Relaxation rate of a birth–death process with saturating self-activation

A count n = 0, 1, 2, … rises by one at rate b(n) = 16 + 3n/(n + 6) (inflow + saturating self-activation) and falls by one at rate d(n) = 4n + 16 min(n, 3) (decay + service). Bound the generator's gap Δ, with no cut-off on n.

Bounds are rounded outwards (lower ones down, upper ones up). Percentages come from the printed bounds.

For any observable f, the differences f(n+1) − f(n) decay under a tridiagonal matrix whose row n is −d(n), a(n) = b(n) + d(n+1), −b(n+1). Constants drop out, so its lowest level is Δ. A positive trial vector with successive ratios v(n) gives Chen's Barta-type bound Δ ≥ inf κ(n), κ = a(n) − d(n)/v(n−1) − b(n+1)v(n).
With v = 1, κ = (4n² + 52n + 150)/[(n + 6)(n + 7)] for n ≥ 3, and runs 137/7, 551/28, 19.75, 3.8, 211/55, 85/22, …. Its least value is at n = 3, so Δ ≥ 19/5.
With v = 11/8, κ = (96n³ + 2125n² + 16027n + 38814)/[88(n + 6)(n + 7)] for n ≥ 3, and runs 751/56, 18.9, 24.3, 13.7, 14.8, 15.8, …. Its least value is at n = 0, so Δ ≥ 751/56.

From π(n+1)/π(n) = b(n)/d(n+1), the equilibrium π runs 0.444, 0.355, 0.146, 0.041, 0.011, 0.0027, …, with median 1. Hardy's inequality gives Δ ≥ 1/(4B), where B is the largest product of a tail's probability and the resistance Σ1/(πb) between it and the median. From the unrounded π, the largest on each side are 1/b(0) = 1/16 for n = 0 and 0.201 × 0.171 for n ≥ 2. So Δ ≥ 1/(4 × 0.0625) ≥ 4.00.

To force κ ≥ x, take p(n) = b(n+1)v(n) from the pivots p(n) = a(n) − x − b(n)d(n)/p(n−1):
n | b | d | a | p at x = 17.6, rounded down | at 17.7, up
0 | 16 | 0 | 36 | 18.4 | 18.3
1 | 115/7 | 20 | 395/7 | 20.97 | 20.78
2 | 16.75 | 40 | 76.75 | 27.19 | 26.81
3 | 17 | 60 | 81 | 25.88 | 25.26
4 | 17.2 | 64 | 85.2 | 25.06 | 23.93
5 | 191/11 | 68 | 983/11 | 24.64 | 22.33
6 | 17.5 | 72 | 93.5 | 24.76 | 19.38
7 | 229/13 | 76 | 1269/13 | – | 10.84
8 | 124/7 | 80 | 712/7 | – | −46.71
As p(6) ≥ (7/5)b(7), continue with v = 7/5. Then κ(7 + j) − 17.6 ≥ (40j³ + 1098j² + 8018j + 5922)/[35(j + 13)(j + 14)] ≥ 0, so Δ ≥ 17.6. The pivot −46.71 shows that a finite block has a level at or below 17.7, so Δ ≤ 17.7.

The same two tests, with x optimized:
pivots kept | tail v | Δ ≥ | Δ ≤ | width over the best upper bound | seconds
2 | 3/2 | 15.1 | 25.5 | 59% | 0.1
4 | 8/5 | 17.33 | 19.7 | 13% | 0.1
6 | 10/7 | 17.587 | 18.16 | 3.3% | 0.1
8 | 4/3 | 17.6237 | 17.74 | 0.66% | 0.1
10 | 9/7 | 17.6272 | 17.643 | 0.090% | 0.1
12 | 5/4 | 17.6277 | 17.6293 | 0.0091% | 0.1
14 | 6/5 | 17.6277 | 17.6279 | 0.0011% | 0.1

So 17.6277 ≤ Δ ≤ 17.6279, a width of 0.0011% of the upper bound. Hardy reaches 23% of that bound, and v = 11/8 reaches 76%. The test function n has ⟨b⟩/Var n ≈ 16.3/0.889, about 1.04 times that bound (uncertified).